Lehmann's bounds on two ¹Σg⁺ levels of CH₂⁶⁺ (line, R = 1 bohr)

Two electrons move in the continuum around fixed nuclei: H(1), C and H(2) lie on a line in that order, with spacing R, where R = 1. In atomic units Ĥ = h₁ + h₂ + 1/r₁₂, with h = −∇²/2 − 1/r_H(1) − 6/r_C − 1/r_H(2). Energies omit the nuclear repulsion, 2·6/1 + 1/2 = 12.5. The point group is D∞h, of whose rotations about the z axis only multiples of 45° are used to sort the states. In the sector ¹Σg⁺ (totally symmetric), the levels are E₀ ≤ E₁ ≤ …, with each multiplet counted once. Enclose the lowest few together.

Energy bounds are rounded outwards (lower ones and ρ down, upper ones up), and certified gaps are rounded up. The height above E₀ and its percentage come from the printed bounds.

The states of h below −1.65 are counted by the eigenvalues above 1 of its Birman–Schwinger kernel. Expanding that in 1950 Sturmians, with a bound on the rest, shows that eigenvalue number 31 is at most 0.914, so there are only 30: 6×σg + 4×σu + 4×πu + 2×πg + 2×δg + δu + φu. Gaussian orbitals |i⟩ approximate those, and 2×πu + 3×σg + 2×σu + πg + δg more, marked °, allow for correlation. Bounds on their residuals prove h ≥ Σ eᵢ|i⟩⟨i| − 1.65(1 − P), where P projects on all 43. These are the main ones used below, with their radius about the centre of charge, their mean inverse distance from each kind of centre (which shows where they sit) and their e:

orbital | √⟨r²⟩ | ⟨1/r_H(1)⟩ | ⟨1/r_C⟩ | e
1σg | 0.289 | 1.00 | 6.00 | −20.002
2σg | 1.02 | 1.06 | 1.57 | −6.438
3σg | 1.4 | 1.03 | 0.91 | −3.840
4σg | 2.1 | 0.58 | 0.78 | −3.077
5σg | 2.8 | 0.51 | 0.48 | −2.046
6σg | 3.5 | 0.37 | 0.46 | −1.796
7σg° | 1.8 | 1.22 | 1.11 | −0.399

Without repulsion a configuration has its bare energy, the sum of its e. A state with an electron outside P is only known to lie above −20.002 − 1.65 = −21.652, a ceiling on every bound from these orbitals. Bazley's projection restores part of the repulsion: by Cauchy–Schwarz, 1/r₁₂ is at least the operator that is (Q r₁₂ Q)⁻¹ on a set Q of configurations and 0 elsewhere, so that replacement lowers every level.

Alone in Q, a configuration is lifted by 1/⟨r₁₂⟩, which is less than its true ⟨1/r₁₂⟩, while the others stay at their bare energies. The lowest few are:

sector | configuration | bare | ⟨r₁₂⟩ | bare + 1/⟨r₁₂⟩ | ⟨1/r₁₂⟩
¹Σg⁺ | (1σg)² | −20.002 − 20.002 = −40.004 | 0.3646 | −37.26 | 3.75
¹Σg⁺ | 1σg 2σg | −20.002 − 6.438 = −26.440 | 0.9761 | −25.42 | 1.46
¹Σg⁺ | 1σg 3σg | −20.002 − 3.840 = −23.842 | 1.315 | −23.08 | 0.903
¹Σg⁺ | 1σg 4σg | −20.002 − 3.077 = −23.079 | 1.963 | −22.57 | 0.731
¹Σg⁺ | 1σg 5σg | −20.002 − 2.046 = −22.048 | 2.645 | −21.67 | 0.481
¹Σg⁺ | 1σg 6σg | −20.002 − 1.796 = −21.798 | 3.344 | −21.50 | 0.435
¹Σg⁺ | 1σg 7σg° | −20.002 − 0.399 = −20.401 | 1.508 | −19.74 | 1.08

That projection supplies a ρ ≤ Eₙ. Take the lowest n Ritz functions ψ of K correlated Gaussians, with upper bounds λ and residuals r = (Ĥ − λ)ψ. If their matrix of (Ĥ − x)(Ĥ − ρ) has k negative eigenvalues, then at least k levels lie between x and ρ, so Eₙ₋ₖ > x. That is Lehmann's bound. Even with half its kinetic energy, h is certified to stay above −40. So with T the electrons' kinetic energy and any s > 0, Ĥ + c ≥ (T + s)/2 for c = 80 + s/2. Dividing the product by Ĥ + c gives a weighted bound, in which (ρ + c)μ takes the place of ‖r‖² when x is near λ, for a certified μ ≥ 2⟨r|(T + s)⁻¹|r⟩. For comparison, "one by one" estimates the gap from applying that to single functions from the top down, each taking as its ρ the better of the result for the level above and Bazley's bound on it.

¹Σg⁺ has 9·10/2 (σg⊗σg) + 6·7/2 (σu⊗σu) + 6·7/2 (πu⊗πu) + 3·4/2 (πg⊗πg) + 3·4/2 (δg⊗δg) + 1·2/2 (δu⊗δu) + 1·2/2 (φu⊗φu) = 101 configurations. With Q made from the lowest orbitals:

orbitals | size of Q | E₀ ≥ | E₁ ≥ | E₂ ≥
1 | 1 | −37.262 | −26.440 | −23.842
2 | 2 | −37.258 | −26.440 | −23.842
3 | 4 | −37.172 | −25.364 | −23.842
5 | 5 | −37.167 | −25.356 | −23.842
8 | 9 | −37.162 | −25.353 | −23.079
12 | 16 | −37.136 | −25.307 | −23.073
18 | 29 | −37.132 | −25.306 | −23.049
30 | 49 | −37.119 | −25.291 | −23.048
35 | 74 | −37.015 | −25.225 | −23.005
43 | 101 | −36.691 | −25.131 | −23.002

Take n = 2, ρ = −23.002, s = 20 and c = 90. In brackets is each Ritz value's gap to its weighted lower bound, with both rounded outwards:

K | λ₀ | λ₁ | seconds
8 | −36.339 (0.809) | −24.883 (9.660) | 0.4
16 | −36.393 (0.193) | −25.051 (1.361) | 0.9
32 | −36.406 (0.016) | −25.071 (0.235) | 1.8
64 | −36.4079 (0.0012) | −25.074 (0.015) | 5.2
128 | −36.40802 (0.00011) | −25.07476 (0.00095) | 17
256 | −36.4080273 (0.0000076) | −25.07477 (0.00028) | 68

At K = 256, the certified gaps compare with the estimates from the matrix's diagonal alone:

level | ‖r‖²/(ρ − λ) | unweighted gap | μ(ρ + c)/(ρ − λ) | weighted gap | one by one
E₀ | 5.55/13.4060273 ≈ 0.41 | 0.42 | 1.49×10⁻⁶·66.998/13.4060273 ≈ 7.4×10⁻⁶ | 0.0000076 | 8.5×10⁻⁶
E₁ | 6.12/2.07277 ≈ 3.0 | 3.0 | 8.47×10⁻⁶·66.998/2.07277 ≈ 0.00027 | 0.00028 | 0.00027

level | leading configurations (uncertified) | best enclosure | height above E₀
E₀ | (1σg)² 99% | [−36.4080349, −36.4080273] | —
E₁ | 1σg 2σg 96% | [−25.07505, −25.07477] | [11.3329773, 11.3332649] (±0.0013%)